Order of two Bloch levels at Γ in an orthorhombic lattice with space group Pbcn

A particle in the infinite continuum has H = −∇² + V, with

V = −C₁ + 0.4 C₂ + 0.8 C₃
C₁ = cos x sin y sin z
C₂ = sin 2y sin z
C₃ = sin x sin 2y cos z

The coordinates are the phases bᵢ·r of the cell's reciprocal basis, so ∇² = ∂x² + 0.75∂y² + 1.25∂z², with energies in units of ħ²b₁²/2m. Reciprocal vectors G = (h, j, l) have integer entries, and |G|² = h² + 0.75j² + 1.25l².

At Bloch vector k = (0, 0, 0), sector A is even under (x, y, z) → (x, −y, z + π), and odd under (−x + π, y + π, z) and (x + π, y + π, −z + π). Sector B is even under (−x + π, −y + π, z + π), and odd under (−x + π, y + π, z) and (x + π, y + π, −z + π). Bound their lowest levels, E_A and E_B, and Δ = E_B − E_A.

Bounds are rounded outwards (lower ones down, upper ones up), and each term in a sum's upper bound is rounded up. Percentages, and bounds on Δ for this V, come from the printed numbers.

Term by term V ≥ −(1×1 + 0.4×1 + 0.8×1) = −2.2, and subdividing the cell proves V ≥ v = −1.22.

Sector A has symmetrized waves of kinetic energy 0.75, 1, 2, …, of which six are needed.

function | kinetic energy t | mean square
f₁ = cos y | 0.75 | 1/2
f₂ = sin y sin z | 2 | 1/4
f₃ = sin x sin y cos z | 3 | 1/8
f₄ = cos x sin 2y sin z | 5.25 | 1/8
f₅ = sin 3y sin z | 8 | 1/4
f₆ = sin x sin 3y cos z | 9 | 1/8

C₁f₁ = (1/2) f₄
C₂f₁ = (1/2) f₂ + (1/2) f₅
C₃f₁ = (1/2) f₃ + (1/2) f₆
Vf₁ = 0.2 f₂ + 0.4 f₃ − 0.5 f₄ + 0.2 f₅ + 0.4 f₆

So f₁ has energy θ = 0.75, and squared couplings (after normalization) w₂ = 0.2²/2 = 0.02, w₃ = 0.4²/4 = 0.04, w₄ = 0.5²/4 = 0.0625, w₅ = 0.2²/2 = 0.02 and w₆ = 0.4²/4 = 0.04. Orthogonal to f₁, H ≥ t + v ≥ 1 − 1.22 = −0.22. By the Schur complement, any E below −0.22 with Σ w/(t + v − E) ≤ θ − E is a lower bound. At E = −0.23 the sum is 0.02/1.01 + 0.04/2.01 + 0.0625/4.26 + 0.02/7.01 + 0.04/8.01 ≤ 0.020 + 0.020 + 0.015 + 0.003 + 0.005 = 0.063, and θ − E = 0.98, so E_A ≥ −0.23. Temple's inequality gives nothing from f₁, since −0.22, the bound on the sector's second level, doesn't exceed θ. V averages 0 in f₃, so f₁ + u f₃ has energy (0.75 + 0.2 u + 0.75 u²)/(1 + 0.25 u²), and u = −0.18 gives E_A ≤ 0.74.

Sector B starts at t = 0.75, 2, 2.25, …, of which seven are needed.

function | t | mean square
g₁ = sin y | 0.75 | 1/2
g₂ = cos y sin z | 2 | 1/4
g₃ = cos x sin z | 2.25 | 1/4
g₄ = sin x cos y cos z | 3 | 1/8
g₅ = cos x cos 2y sin z | 5.25 | 1/8
g₆ = cos 3y sin z | 8 | 1/4
g₇ = sin x cos 3y cos z | 9 | 1/8

C₁g₁ = (1/2) g₃ − (1/2) g₅
C₂g₁ = (1/2) g₂ − (1/2) g₆
C₃g₁ = (1/2) g₄ − (1/2) g₇
Vg₁ = 0.2 g₂ − 0.5 g₃ + 0.4 g₄ + 0.5 g₅ − 0.2 g₆ − 0.4 g₇

Here θ = 0.75, and w₂ = 0.2²/2 = 0.02, w₃ = 0.5²/2 = 0.125, w₄ = 0.4²/4 = 0.04, w₅ = 0.5²/4 = 0.0625, w₆ = 0.2²/2 = 0.02 and w₇ = 0.4²/4 = 0.04. E must stay below 2 − 1.22 = 0.78. At E = 0.42 the sum is 0.02/0.36 + 0.125/0.61 + 0.04/1.36 + 0.0625/3.61 + 0.02/6.36 + 0.04/7.36 ≤ 0.056 + 0.205 + 0.030 + 0.018 + 0.004 + 0.006 = 0.319, and θ − E = 0.33, so E_B ≥ 0.42. Temple's inequality, with variance Σw = 0.3075, gives 0.75 − 0.3075/0.03 ≥ −9.50. V averages 0 in g₃, so g₁ + u g₃ has energy (0.75 − 0.5 u + 1.125 u²)/(1 + 0.5 u²), and u = 0.32 gives E_B ≤ 0.68.

So far −0.32 ≤ Δ ≤ 0.91, which leaves the order open. Now let P project on a sector's n functions of least kinetic energy, listed above or not. Ritz's upper bound ignores the rest. Schur's lower bound keeps the couplings to them, but lowers V to −1.22 among them. Aronszajn's lowers W = V + 1.22 ≥ 0 to WP(PWP)⁻¹PW, and also bounds the second level, which Temple's inequality needs.

sector | n | Ritz (upper) | Schur | Aronszajn | Temple | (upper − best lower)/splitting | time
A | 1 | 0.75 | −0.23 | −0.23 | no bound | 1512% | 5 ms
A | 3 | 0.726 | 0.657 | 0.661 | −0.571 | 100% | 5 ms
A | 7 | 0.692 | 0.680 | 0.680 | 0.301 | 19% | 4 ms
A | 18 | 0.68206 | 0.68180 | 0.68181 | 0.66813 | 0.39% | 6 ms
A | 40 | 0.681848 | 0.681830 | 0.681830 | 0.680309 | 0.028% | 9 ms
A | 90 | 0.68183181 | 0.68183178 | 0.68183178 | 0.68182863 | 4.6×10⁻⁵% | 24 ms
B | 1 | 0.75 | 0.42 | 0.47 | −4.47 | 432% | 4 ms
B | 3 | 0.657 | 0.594 | 0.598 | 0.511 | 91% | 4 ms
B | 8 | 0.626 | 0.615 | 0.615 | 0.573 | 17% | 4 ms
B | 18 | 0.61731 | 0.61696 | 0.61697 | 0.61472 | 0.52% | 5 ms
B | 41 | 0.617017 | 0.617002 | 0.617002 | 0.616822 | 0.023% | 8 ms
B | 91 | 0.61700308 | 0.61700306 | 0.61700306 | 0.61700286 | 3.1×10⁻⁵% | 19 ms

Hence −0.06482875 ≤ Δ ≤ −0.06482870, and B is lower. Among all the levels at this k (uncertified), E_A is band 3 and E_B is band 2.

First-order perturbation theory gives Δ = 0, missing the splitting. Second order gives 0.75 − 0.02/1.25 − 0.04/2.25 − 0.0625/4.5 − 0.02/7.25 − 0.04/8.25 ≈ 0.69473 for A, which is provably too high, by about 20% of |Δ|. For B it gives 0.75 − 0.02/1.25 − 0.125/1.5 − 0.04/2.25 − 0.0625/4.5 − 0.02/7.25 − 0.04/8.25 ≈ 0.61139, which is provably too low, by about 8.7% of |Δ|.

With λV in place of V, the two unrounded second-order sums predict Δ ≈ −0.08333 λ².

λ | predicted | certified Δ
−1 | −0.0833 | [−0.0649, −0.0648]
0.25 | −0.00521 | [−0.00515, −0.00514]
0.5 | −0.0208 | [−0.0198, −0.0197]
1 | −0.0833 | [−0.0649, −0.0648]
2 | −0.333 | [−0.0956, −0.0955]
4 | −1.33 | [−0.0555, −0.0554]